Ground-state conditions that use the Hamiltonian: 8 electrons in 7 orbitals of the molecule H₄N₂O (SMILES NON) with its O–N3 bond stretched to 1.95 Å

The molecule H₄N₂O (SMILES NON, with its heavy atoms numbered from the left), with its O–N3 bond stretched from 1.44 to 1.95 Å. Bond lengths in Å: N1–O 1.39; N3–H6 1.02. We keep 8 electrons in 7 atom-centred combinations of RHF/cc-pVDZ orbitals, and freeze the other 18. They are 1 = sp(N1→O), 2 = sp(O→N1), 3 = p(O→N3), 4 = p(N3→O), 5 = sp(N3→H6), 6 = s(H6), 7 = pz(O).

H = Σ h_pq E_pq + ½ Σ (pq|rs)(E_pq E_rs − δ_qr E_ps), where E_pq = a_p†a_q + b_p†b_q, and a and b annihilate up and down electrons. Our bounds are for this finite model, defined by these rounded integrals, with h_pq = h_qp, (pq|rs) = (qp|rs) = (rs|pq) and all others zero. Repulsion integrals under 3 were replaced by their mean field. All energies are in millihartree.
h11 = −2956, h22 = −4390, h33 = −4085, h44 = −3045, h55 = −3129, h66 = −2311, h77 = −3995, h12 = −464, h13 = −36, h15 = −1, h16 = −10, h23 = −109, h24 = −16, h25 = 7, h34 = −88, h35 = −1, h36 = −10, h37 = −8, h45 = −162, h46 = −34, h47 = −6, h56 = −458, h57 = −12, h67 = −2
(11|11) = 881, (11|22) = 533, (11|33) = 412, (11|44) = 233, (11|55) = 193, (11|66) = 160, (11|77) = 417, (22|22) = 1017, (22|33) = 777, (22|44) = 297, (22|55) = 250, (22|66) = 201, (22|77) = 779, (33|33) = 821, (33|44) = 344, (33|55) = 287, (33|66) = 221, (33|77) = 718, (44|44) = 705, (44|55) = 687, (44|66) = 391, (44|77) = 296, (55|55) = 950, (55|66) = 531, (55|77) = 254, (66|66) = 784, (66|77) = 206, (77|77) = 791
(12|12) = 16, (13|13) = 3, (14|14) = 3, (17|17) = 4, (23|23) = 65, (27|27) = 68, (34|34) = 8, (37|37) = 44, (45|45) = 68, (46|46) = 6, (56|56) = 18
(11|12) = 20, (11|13) = −8, (11|14) = −11, (11|24) = 5, (11|34) = −13, (11|35) = −4, (11|45) = 9, (11|46) = 4, (22|12) = 15, (22|13) = 5, (22|14) = −5, (22|23) = 8, (22|24) = 8, (22|25) = 3, (22|26) = 4, (22|34) = −18, (22|35) = −5, (22|36) = −3, (22|45) = 17, (22|46) = 9, (33|12) = −6, (33|13) = 10, (33|23) = 14, (33|24) = 6, (33|34) = −9, (33|35) = −3, (33|36) = −3, (33|45) = 23, (33|46) = 12, (44|13) = 7, (44|23) = 11, (44|45) = 19, (44|46) = 14, (44|56) = −12, (55|13) = 6, (55|23) = 7, (55|34) = −12, (55|37) = 3, (55|45) = 4, (55|46) = 5, (55|47) = 3, (55|56) = 8, (55|57) = −7, (66|13) = 4, (66|23) = 3, (66|24) = −3, (66|36) = −5, (66|37) = 5, (66|46) = −14, (66|47) = 4, (66|56) = 36, (66|57) = −3, (77|12) = −3, (77|13) = 7, (77|14) = −3, (77|24) = 6, (77|34) = −13, (77|35) = −4, (77|45) = 18, (77|46) = 10
(12|23) = 3, (14|23) = 3, (17|27) = 4, (23|34) = 4, (27|37) = 10, (34|45) = 5, (35|45) = −4, (37|45) = 3, (46|56) = −3

We want to raise a lower bound on the energy E of the lowest singlet by using that it is an eigenstate, and not just any state. The variational 2-RDM (two-electron reduced density matrix) lower bound, or bootstrap, is a semidefinite program. Its unknowns are the one- and two-body moments (expectation values), and it minimizes ⟨H⟩ under conditions that the true state meets. The moments that it finds, the minimizer, need not be those of any state. They can be taken real, and averaged over spin rotations. They obey the sum rules ⟨N⟩ = 8, ⟨E_pq N⟩ = 8⟨E_pq⟩ and ⟨S²⟩ = 0, with ⟨b_p†a_q S₊⟩ = 0 since S₊ = Σ a_p†b_p annihilates a singlet. The usual conditions are ⟨O†O⟩ ≥ 0 for every O that removes two electrons (the P condition), adds two (Q) or moves one (G), and each splits into a singlet and a triplet block by the spin of O. We first tried the removal, attachment and spin-flip conditions below on top of P, Q and G, with thresholds just under the exact ones, but together they closed under 1% of the gap. So, to give them more to do, we start with P and Q alone. At each step we try further conditions, going on to larger ones, up to a limit, if none gains much. We shortlist them by their results, and from that list keep the cheapest that gains at least half as much as the best.

For orbital 1, say, α1 = a1†a1, β1 = b1†b1, α1′ = 1 − α1, n1 = E11, m1 = 2 − n1, q1 = n1 − 1, S1 is its spin, and z1 and s1 project on zero and single occupation. A configuration lists the number of electrons in each orbital. The upper bound comes from a trial state, here the lowest singlet eigenvector, at −18132.305. Its main configurations, with their weights rounded down, are 1111112 24.5%, 1111202 14.0%, 0211112 11.5%, 0211202 6.4%, 2011112 5.4%, 1120112 5.2%. Numbers are computed in floating point unless they are called proved. Proved bounds are rounded outwards. Unproved energies and gains can be off by 1 in their last digit, as we round them so that they add up. Working uses the printed numbers, an expectation value given without working uses the unrounded moments, and a 0 may be a small number rounded.

Erdahl's T1 condition is ⟨O†O + OO†⟩ ≥ 0 for any sum O of products of three annihilators. The three-body terms cancel.
If O takes the state into sectors whose energies are all at least E + Δ, then ⟨O†[H, O]⟩ ≥ Δ⟨O†O⟩. With O a combination of single annihilators (removal) or creators (attachment), this is a matrix condition on the two-body moments, as in the extended Koopmans theorem. For spin flips, O is a combination of the a_p†b_q, and we add the same inequality for O†, which cancels the three-body terms.

We need proved thresholds Δ. The trial state proves E ≤ −18132.304, and P, Q, G and all of T1 prove these bounds on the neighbouring sectors, all rounded outwards.
Removing an electron gives a doublet, at least −17707.561. So removal energies are at least −17707.561 − (−18132.304) ≥ 424.
Adding an electron gives a doublet, at least −17975.702. So attachment energies are at least −17975.702 − (−18132.304) ≥ 156.
Flipping a spin gives a triplet, at least −17992.798. So spin-flip energies are at least −17992.798 − (−18132.304) ≥ 139.

Step 1. P and Q give −18748.121, which leaves a gap of 615.816. We show a few of the moments, rounded, in units of 10⁻³. We mostly pick ones that differ a lot from the trial state's, or that a test below depends on.
moment | meaning | trial state | minimizer
m7 | holes in pz(O) | 2 | 1000
q3q6 | excess electrons in p(O→N3) times excess electrons in s(H6) | −42 | 3270
S3·S4 | spin correlation of p(O→N3) and p(N3→O) | −551 | −6
S3·S6 | spin correlation of p(O→N3) and s(H6) | 14 | −721
E37 | an electron from pz(O) to p(O→N3) | −2 | 1
E54 | an electron from p(N3→O) to sp(N3→H6) | 39 | 0
E37q5 | an electron from pz(O) to p(O→N3), times excess electrons in sp(N3→H6) | −1 | 675
Against the trial state, the minimizer changes the terms of H that move no electrons by −2123.81. Among the others, it saves most on moving an electron from p(N3→O) to sp(N3→H6) (−21.66), then an electron from pz(O) to p(O→N3) (−12.04), then an electron from p(N3→O) to s(H6) (−8.61).

The largest Δ at which each condition holds in the trial state is 537 for removal, 187 for attachment and 149 for spin flips, and in the minimizer 416, 431 and 0. That leaves out the eigenvectors of the right-hand side's matrix with eigenvalues under 0.0001.

At each step we search separately for broken removal, attachment and spin-flip inequalities, and reserve up to two numbered tests for them in this step, and up to one in each later step, even if other kinds of test promise more. To find the other numbered tests, we scan thousands of simple inequalities at the minimizer, and pick a few that it breaks, favouring short ones with a large estimated gain. For contrast, we sometimes add one that it meets.

(1) This tests the energy of flipping a spin in pz(O), with O = a7†b7. We write out the commutator's largest terms, with the moments as plain numbers, and add the others last.
⟨[O†, [H, O]]⟩ = ⟨−5 E37q6 − 3 E45E37 − 3 E37q5 − 3 E54E37 − 4 E47q6 + 7 E57n5 + 3 E57q6 + …⟩ = −5(−1.6095) − 3(−1.0895) − 3(0.6751) − 3(−0.5822) − 4(0.0393) + 7(0.0096) + 3(0.0182) + (−0.02) ≈ 10.98
⟨O†O + OO†⟩ = ⟨m7 − 2 z7⟩ = 1
With Δ = 139, ⟨[O†, [H, O]]⟩ − Δ⟨O†O + OO†⟩ = 10.98 − 139(1) = −128.02, which is impossible. The trial state gives 0.32.

(2) The spin of sp(O→N1) can't pair fully with p(N3→O) and sp(N3→H6) at once. They have spin j ≤ 1, and its product with a spin ½ is at least −(j + 1)/2. So S2·(S4 + S5) ≥ −s2.
⟨s2 + S2·S4 + S2·S5⟩ = 511 + (−157) + (−223) = 131, so it holds. The trial state gives 571.

T2 is like T1, but for products of a creator followed by two annihilators. Braces limit O to some orbitals. Three sets in braces give the orbitals for each of O's three factors. Doublet or quartet limits O to that spin.
A condition's cost is its number of Lagrange multipliers: one for an equation or inequality, and r(r + 1)/2 for each spin block with r rows, which makes 3724 for P, Q and G. Its least eigenvalue is that of its matrix at the current minimizer, in the moments' units, with a row for each distinct product of operators. Its gain is the rise in the bound when we add it and solve again.
To search for good orbitals for a type of condition, we estimate the gains of many choices, solve with up to three of the most promising, and list the best. Other candidates may just take the orbitals of a numbered test. In all we solve with 12 conditions, and list 8.
condition | cost | least eigenvalue | gain
(1) alone | 1 | – | 248.204
attachment energies ≥ 156 | 28 | – | 0.000
removal energies ≥ 424 | 28 | – | 0.120
quartet T1 on {1,3,4,5,6} | 55 | −500 | 436.743
T2 on {2,3,7}†{6}{4,5,6} | 141 | −1995 | 380.768
spin-flip energies ≥ 139 | 1225 | – | 426.104
triplet G | 1225 | −1000 | 65.063
singlet G | 1225 | −2000 | 604.178
We keep quartet T1 on {1,3,4,5,6}, and the gap falls to 179.073.

Step 2.
moment | meaning | trial state | minimizer
m7 | holes in pz(O) | 2 | 208
s2 | sp(O→N1) singly occupied | 588 | 681
q2q3 | excess electrons in sp(O→N1) times excess electrons in p(O→N3) | −25 | −466
S5·S7 | spin correlation of sp(N3→H6) and pz(O) | 0 | −132
E57 | an electron from pz(O) to sp(N3→H6) | 19 | 77

(3) X = q2 + q3, the electrons in sp(O→N1) and p(O→N3) less 2, takes integer values, so X² ≥ X.
⟨X⟩ = ⟨q2 + q3⟩ = 154 + 119 = 273
⟨X²⟩ = ⟨2 − s2 − s3 + 2 q2q3⟩ = 2000 − 681 − 787 + 2(−466) = −400
⟨½X(X − 1)⟩ = ½(−400) − ½(273) = −336.5, which is impossible. The trial state gives 203. Mixing in 336.5/539.5 ≈ 62% of the trial state would repair it, so alone it can close at most that much of the gap.

(4) X = α2 + β2 + α3 + β3 − α7′ − 2 takes integer values, so X(X − 1) ≥ 0.
⟨½X(X − 1)⟩ = ⟨3 − 2 α2 − 2 β2 − 2 α3 − 2 β3 + 3 α7′ + α2β2 + α2α3 + β2α3 + α2β3 + β2β3 − α2α7′ − β2α7′ + α3β3 − α3α7′ − β3α7′⟩ = 3000 − 2(577) − 2(577) − 2(559) − 2(559) + 3(104) + 237 + 201 + 202 + 202 + 201 − 87 − 95 + 166 − 89 − 96 = −390, which is impossible. The trial state gives 202. So alone it can close at most 390/592 ≈ 66% of the gap.

We can ask that a few orbitals have a positive reduced density matrix, with only the electron numbers and spins that the other orbitals can complete. Its higher moments are new unknowns, shared with any other condition on those orbitals. The stability condition is ⟨[O†, [H, O]]⟩ ≥ 0 for every combination O of the E_pq, which keeps N and S and so can't lower the energy. A density matrix has a row for each allowed state. Higher moments are chosen to make the least eigenvalue as large as possible, even where kept conditions share them.
We solve with 16 conditions, and list 12.
condition | cost | least eigenvalue | gain
(3) alone | 1 | – | 27.253
(4) alone | 1 | – | 46.564
density matrix of {2,3} | 15 | −42 | 27.253
removal energies ≥ 424 | 28 | – | 0.000
attachment energies ≥ 156 | 28 | – | 0.000
quartet T1 on {1,2,3,4,7} | 55 | −46 | 12.685
density matrix of {2,3,7} | 105 | −11 | 51.498
T2 on {1,2,3,4}†{3}{1,2} | 172 | −249 | 36.954
stability condition | 1225 | – | 0.000
spin-flip energies ≥ 139 | 1225 | – | 34.310
triplet G | 1225 | −86 | 17.516
singlet G | 1225 | −455 | 168.860
We keep singlet G, and the gap falls to 10.213.

Step 3. The unit is now 10⁻⁴.
moment | meaning | trial state | minimizer
S1·S2 | spin correlation of sp(N1→O) and sp(O→N1) | −4384 | −4489
S1·S3 | spin correlation of sp(N1→O) and p(O→N3) | −160 | −502
S2·S3 | spin correlation of sp(O→N1) and p(O→N3) | 144 | 487
E57 | an electron from pz(O) to sp(N3→H6) | 189 | 335
E27² | a pair from pz(O) to sp(O→N1) | −125 | −209

(5) This tests the amplitude for moving an electron from sp(N1→O) to p(O→N3) with the T2 operators u = b2†a1a2, v = b4†a3a4 and w = b3†a1a3, writing (u,v) for ⟨u†v + vu†⟩.
(u,u) = ⟨α1α2β2′ + α1′α2′β2⟩ = ⟨β2 + α1α2 − α1β2 − α2β2⟩ = 5663 + 18 − 3011 − 2677 = −7, which is already impossible
(v,v) = ⟨α3α4β4′ + α3′α4′β4⟩ = ⟨β4 + α3α4 − α3β4 − α4β4⟩ = 4606 + 49 − 3729 − 873 = 53
(w,w) = ⟨α1α3β3′ + α1′α3′β3⟩ = ⟨β3 + α1α3 − α1β3 − α3β3⟩ = 5411 + 2260 − 2595 − 1703 = 3373
(u,v) = 0
(u,w) = ⟨−a2†b3†b2a3⟩ = 324
(v,w) = ⟨a4†b3†b4a1⟩ = −315
For O = 9u − 4v − w, (O,O) = 81(−7) + 16(53) + 3373 − 72(0) − 18(324) + 8(−315) = −4698, which is impossible. The trial state gives 1607. So alone it can close at most 4698/6305 ≈ 75% of the gap.

We solve with 12 conditions, and list 8.
condition | cost | least eigenvalue | gain
(5) alone | 1 | – | 1.984
removal energies ≥ 424 | 28 | – | 0.000
attachment energies ≥ 156 | 28 | – | 0.000
quartet T1 on {2,4,5,6,7} | 55 | −14 | 0.264
T2 on {1,3}†{2}{1,3,5} | 99 | −50 | 2.692
density matrix of {2,3,7} | 105 | −0.01 | 0.001
triplet G | 1225 | −255 | 4.973
spin-flip energies ≥ 139 | 1225 | – | 0.778
The last addition has cut the gain of the density matrix of {2,3,7} from 51.498 to 0.001. We keep T2 on {1,3}†{2}{1,3,5}, and the gap falls to 7.521.

Step 4.
moment | meaning | trial state | minimizer
s2 | sp(O→N1) singly occupied | 5884 | 5832
S4·S5 | spin correlation of p(N3→O) and sp(N3→H6) | 164 | 420
S4·S6 | spin correlation of p(N3→O) and s(H6) | −179 | −420
S5·S6 | spin correlation of sp(N3→H6) and s(H6) | −4152 | −4270
E27² | a pair from pz(O) to sp(O→N1) | −125 | −226
Against the trial state, the minimizer changes the terms of H that move no electrons by −11.28. Among the others, it saves most on moving a pair from pz(O) to sp(O→N1) (−0.69), then a pair from sp(O→N1) to p(O→N3) (−0.68), then a pair from p(N3→O) to sp(N3→H6) (−0.39).

(6) This tests the amplitude for moving two electrons from p(O→N3) and sp(N3→H6) to p(N3→O) and s(H6) with the T2 operators u = b5†a5a6, v = b3†a3a4 and w = b4†a3a5.
(u,u) = ⟨α5β5′α6 + α5′β5α6′⟩ = ⟨β5 − α5β5 + α5α6 − β5α6⟩ = 6088 − 3239 + 22 − 2869 = 2
(v,v) = ⟨α3β3′α4 + α3′β3α4′⟩ = ⟨β3 − α3β3 + α3α4 − β3α4⟩ = 5408 − 1713 + 42 − 3725 = 12
(w,w) = ⟨α3β4′α5 + α3′β4α5′⟩ = ⟨β4 − α3β4 + α3α5 − β4α5⟩ = 4605 − 3725 + 3228 − 2590 = 1518
(u,v) = 0
(u,w) = ⟨a6†b4†b5a3⟩ = 236
(v,w) = ⟨−a5†b3†b4a4⟩ = −107
For O = 8u − 3v − w, (O,O) = 64(2) + 9(12) + 1518 − 48(0) − 16(236) + 6(−107) = −2664, which is impossible. The trial state gives 1057. So alone it can close at most 2664/3721 ≈ 72% of the gap.

(7) The spin of sp(N1→O) can couple to sp(O→N1) only while that holds one electron, and S1·S2 is −¾ in a singlet and ¼ in a triplet. So S1·S2 ≥ −¾ s2.
⟨¾ s2 + S1·S2⟩ = ¾(5832) + (−4388) = −14, which is impossible. The trial state gives 29.3. So alone it can close at most 14/43.3 ≈ 32% of the gap.

We solve with 11 conditions, and list 8.
condition | cost | least eigenvalue | gain
(7) alone | 1 | – | 0.022
(6) alone | 1 | – | 1.076
removal energies ≥ 424 | 28 | – | 0.000
attachment energies ≥ 156 | 28 | – | 0.000
quartet T1 on {2,4,5,6,7} | 55 | −11 | 0.118
T2 on {3,4,5,6}†{6}{4,5} | 172 | −41 | 1.857
triplet G | 1225 | −189 | 2.866
spin-flip energies ≥ 139 | 1225 | – | 0.096
We keep T2 on {3,4,5,6}†{6}{4,5}, and the gap falls to 5.664.

Step 5.
moment | meaning | trial state | minimizer
s2 | sp(O→N1) singly occupied | 5884 | 5825
S1·S3 | spin correlation of sp(N1→O) and p(O→N3) | −160 | −326
S2·S3 | spin correlation of sp(O→N1) and p(O→N3) | 144 | 313
S4·S6 | spin correlation of p(N3→O) and s(H6) | −179 | −309
E57 | an electron from pz(O) to sp(N3→H6) | 189 | 383

(8) X = β4 + β5 + β6 + α7′ − β7′ − 1 takes integer values, so X(X − 1) ≥ 0.
⟨½X(X − 1)⟩ = ⟨1 − β4 − β5 − β6 − α7′ + 2 β7′ + β4β5 + β4β6 + β4α7′ − β4β7′ + β5β6 + β5α7′ − β5β7′ + β6α7′ − β6β7′ − α7′β7′⟩ = −13, which is impossible. The trial state gives 1.6.

(9) This tests the amplitude for moving an electron from sp(N1→O) to p(O→N3) with the T2 operators u = b2†a1a2, v = b2†a2a3 and w = b3†a1a3.
(u,u) = ⟨α1α2β2′ + α1′α2′β2⟩ = ⟨β2 + α1α2 − α1β2 − α2β2⟩ = 5683 + 37 − 2962 − 2771 = −13, which is already impossible
(v,v) = ⟨α2β2′α3 + α2′β2α3′⟩ = ⟨β2 − α2β2 + α2α3 − β2α3⟩ = 5683 − 2771 + 3068 − 2859 = 3121
(w,w) = ⟨α1α3β3′ + α1′α3′β3⟩ = ⟨β3 + α1α3 − α1β3 − α3β3⟩ = 5413 + 2323 − 2540 − 1727 = 3469
(u,v) = ⟨−a3†a1α2 + a3†a1β2⟩ = −(−192) + 0 = 192
(u,w) = ⟨−a2†b3†b2a3⟩ = 209
(v,w) = ⟨−a2†b3†b2a1⟩ = −192
For O = 15u − v − w, (O,O) = 225(−13) + 3121 + 3469 − 30(192) − 30(209) + 2(−192) = −8749, which is impossible. The trial state gives 1952.

T2′ extends T2 by letting each of its two squares add its own single annihilators, on any of the same orbitals, to O.
We solve with 23 conditions, and list 12. From a long list like this one we also drop some at random, but never the best of all.
condition | cost | least eigenvalue | gain
(8) alone | 1 | – | 0.171
(9) with any coefficients | 6 | −38 | 0.530
removal energies ≥ 424 | 28 | – | 0.000
attachment energies ≥ 156 | 28 | – | 0.000
density matrix of {1,2,3} | 105 | −4.1 | 1.261
T2 on {2,3}†{1,3}{2,3} | 126 | −42 | 0.621
quartet T1 on {2,3,4,5,6,7} | 210 | −14 | 0.285
T1 on {3,4,5,6} | 220 | −69 | 0.899
density matrices of {1,2,3}, {1,2,4} and {4,5,6} | 315 | −4.2 | 1.982
T2′ on {1,2,3,5}†{1}{2,3} | 336 | −39 | 0.716
spin-flip energies ≥ 139 | 1225 | – | 0.033
triplet G | 1225 | −121 | 1.559
We keep the density matrix of {1,2,3}, and the gap falls to 4.403.

How much does the threshold matter? The least spin-flip energy, from the sectors' lowest eigenvalues, is 143.6. We impose the spin-flip condition with several thresholds, valid or not.
Δ | bound at the start | with our other additions
89 | −18344.995 | −18136.708
139 | −18322.017 | −18136.708
153 | −18310.940 | −18136.631
178 | −18283.539 | −18123.526
248 | −18152.096 | over 100 above the trial state
From Δ = 178 on, a result lies above the trial state's −18132.305. So a threshold that is only guessed can give a false bound.

Our five additions cost 1656. Leaving out each addition in turn would lose 0.257, 112.651, 0.134, 1.762 and 1.261. For comparison, P, Q and G leave 5.300 alone, or 0.140 with all of T2′.

For the conditions that we kept, the Lagrange multipliers write H as a constant plus terms with nonnegative expectation values (a sum-of-squares certificate, too long to print). Rounding them and the trial state, checking in exact arithmetic and rounding the result outwards proves −18136.708 ≤ E ≤ −18132.304.
Evaluating the certificate in the trial state shows where the remaining gap is, rounded so as to add up: 0.565 in P, 0.725 in Q, 0.088 in quartet T1 on {1,3,4,5,6}, 1.793 in singlet G, 0.199 in T2 on {1,3}†{2}{1,3,5}, 0.881 in T2 on {3,4,5,6}†{6}{4,5} and 0.152 in the density matrix of {1,2,3}.